How many s, p, d and f electrons does Mo²³⁺ have?

Mo²³⁺ (potassium-like molybdenum) has 19 electrons and a fixed nucleus, with H = Σᵢ(−½∇ᵢ² − 42/rᵢ) + W (continuum, nonrelativistic, atomic units), where W sums 1/rᵢⱼ over 171 pairs. Let n count the electrons with orbital angular momentum l. Bound ⟨n⟩ in an exact ground state, of energy E.

Bounds are rounded outwards (lower ones down, upper ones up). The gap and percentages come from the printed numbers.

The Hartree–Fock determinant [Ar] 3d ²D gives E ≤ −3652.9. So for any number t, a lower bound L on H + tn gives, in the ground state, t⟨n⟩ ≥ L − E ≥ L + 3652.9. Smearing the 19 electrons to Gaussians of width s lowers their repulsion, and their difference from a screening charge (charges q shaped like exp(−r²/a²)) has a positive Coulomb energy. Dropping that square gives Onsager's inequality W ≥ Σᵢu(rᵢ) − D, with u(r) = maxₛ[Σq erf(r/√(a² + s²))/r − 1/(√(2π)s)] and D = ΣΣqq′/√(π(a² + a′²)). That leaves independent electrons, whose lowest levels we add up. At t = 0, (q, a) = (1.9, 0.037), (6.8, 0.11), (10.3, 0.34) gives D ≤ 742.46 (the unrounded sum of self-energies near 38.9, 168, 124 and cross terms near 126, 64.6, 221). At a few radii, with one term for each Gaussian and the smeared electron's self-energy last, adding the terms as rounded:

r | best s | u(r) | screened charge 42 − ru
0.02 | 0.025 | 45 + 67 + 34 − 16 = 130 | 39.4
0.05 | 0.033 | 32.2 + 62.8 + 33.8 − 12.1 = 116.7 | 36.2
0.1 | 0.050 | 18.6 + 51.6 + 32.9 − 8.0 = 95.1 | 32.5
0.2 | 0.088 | 9.5 + 32.5 + 29.8 − 4.5 = 67.3 | 28.5
0.5 | 0.21 | 3.80 + 13.56 + 19.02 − 1.90 = 34.48 | 24.8
1 | 0.46 | 1.90 + 6.78 + 10.16 − 0.87 = 17.97 | 24.0

Lower bounds on the filled levels of −½∇² − 42/r + u are 1s² −758.97, 2s² −138.26, 2p⁶ −131.33, 3s² −47.84, 3p⁶ −45.23, 3d −40.81, so E ≥ −2990.31 − 742.46 ≥ −3732.8. That gap, 79.9 or 2.2% of the upper bound's size, gets divided by t, so t can't be small, while a large t distorts the atom.

The term tn shifts every level of one l by t, so t > 0 bounds the count from below and t < 0 from above. Each time the screening is refitted and the levels are refilled. An l that the determinant leaves empty is only lowered. The table has the best t tried from a round series, and, if that gives information, a smaller and a larger one.

l | t | L | count
s | 50 | −3518.7 | ≥ 2.6
s | 100 | −3321.3 | ≥ 3.3
s | 200 | −3121.3 | ≥ 2.6
s | −15 | −3822.8 | ≤ 11.4
s | −30 | −3932.8 | ≤ 9.4
s | −70 | −4407.7 | ≤ 10.8
p | 50 | −3405.4 | ≥ 4.9
p | 100 | −3125.2 | ≥ 5.2
p | 200 | −3064.0 | ≥ 2.9
p | −50 | −4411.7 | ≤ 15.2
p | −100 | −5161.7 | ≤ 15.1
p | −200 | −6818.5 | ≤ 15.9
d | 10000 | −3715.2 | ≥ −0.1 (no information)
d | −50 | −4140.7 | ≤ 9.8
d | −100 | −4599.5 | ≤ 9.5
d | −200 | −6127.6 | ≤ 12.4
f | −15 | −3732.8 | ≤ 5.4
f | −30 | −3754.1 | ≤ 3.4
f | −70 | −4111.2 | ≤ 6.6

With the s levels lowered by 30, (q, a) = (2.1, 0.039), (7.3, 0.12), (9.2, 0.39) gives D ≤ 687.29 and, per electron, the lower bounds 1s² −793.76, 2s² −171.65, 2p⁶ −134.95, 3s² −79.77, 4s² −54.58, 3p⁵ −47.25, so H + tn ≥ −3245.47 − 687.29 ≥ −3932.8. Compared with t = 0, the filling has 2 more in 4s, with 1 fewer in 3p and 1 fewer in 3d. Hence the s count is ≤ (−3932.8 + 3652.9)/(−30) ≤ 9.4.

With the p levels lowered by 100, (q, a) = (2.4, 0.041), (7.8, 0.13), (8.4, 0.44) gives D ≤ 674.31 and, per electron, the lower bounds 1s² −764.37, 2p⁶ −235.81, 3p⁶ −147.91, 2s² −142.51, 4p³ −123.75, so H + tn ≥ −4487.33 − 674.31 ≥ −5161.7. Compared with t = 0, the filling has 3 more in 4p, with 2 fewer in 3s and 1 fewer in 3d. Hence the p count is ≤ (−5161.7 + 3652.9)/(−100) ≤ 15.1.

With the f levels lowered by 30, (q, a) = (2, 0.039), (7.2, 0.12), (9.6, 0.5) gives D ≤ 610.45 and, per electron, the lower bounds 1s² −771.46, 2s² −147.05, 2p⁶ −140.73, 3s² −52.31, 4f⁷ −51.08, so H + tn ≥ −3143.58 − 610.45 ≥ −3754.1. Compared with t = 0, the filling has 7 more in 4f, with 6 fewer in 3p and 1 fewer in 3d. Hence the f count is ≤ (−3754.1 + 3652.9)/(−30) ≤ 3.4.

Taking the best rows, and that each count lies between 0 and 19:

l | determinant | certified
s | 2 + 2 + 2 | 3.3 to 9.4
p | 6 + 6 | 5.2 to 15.1
d | 1 | 0.0 to 9.5
f | 0 | 0.0 to 3.4

The lower bounds account for 8.5 of the 19 electrons, or 45%. The table shows a positive mean count for s and p, and leaves that open for d and f.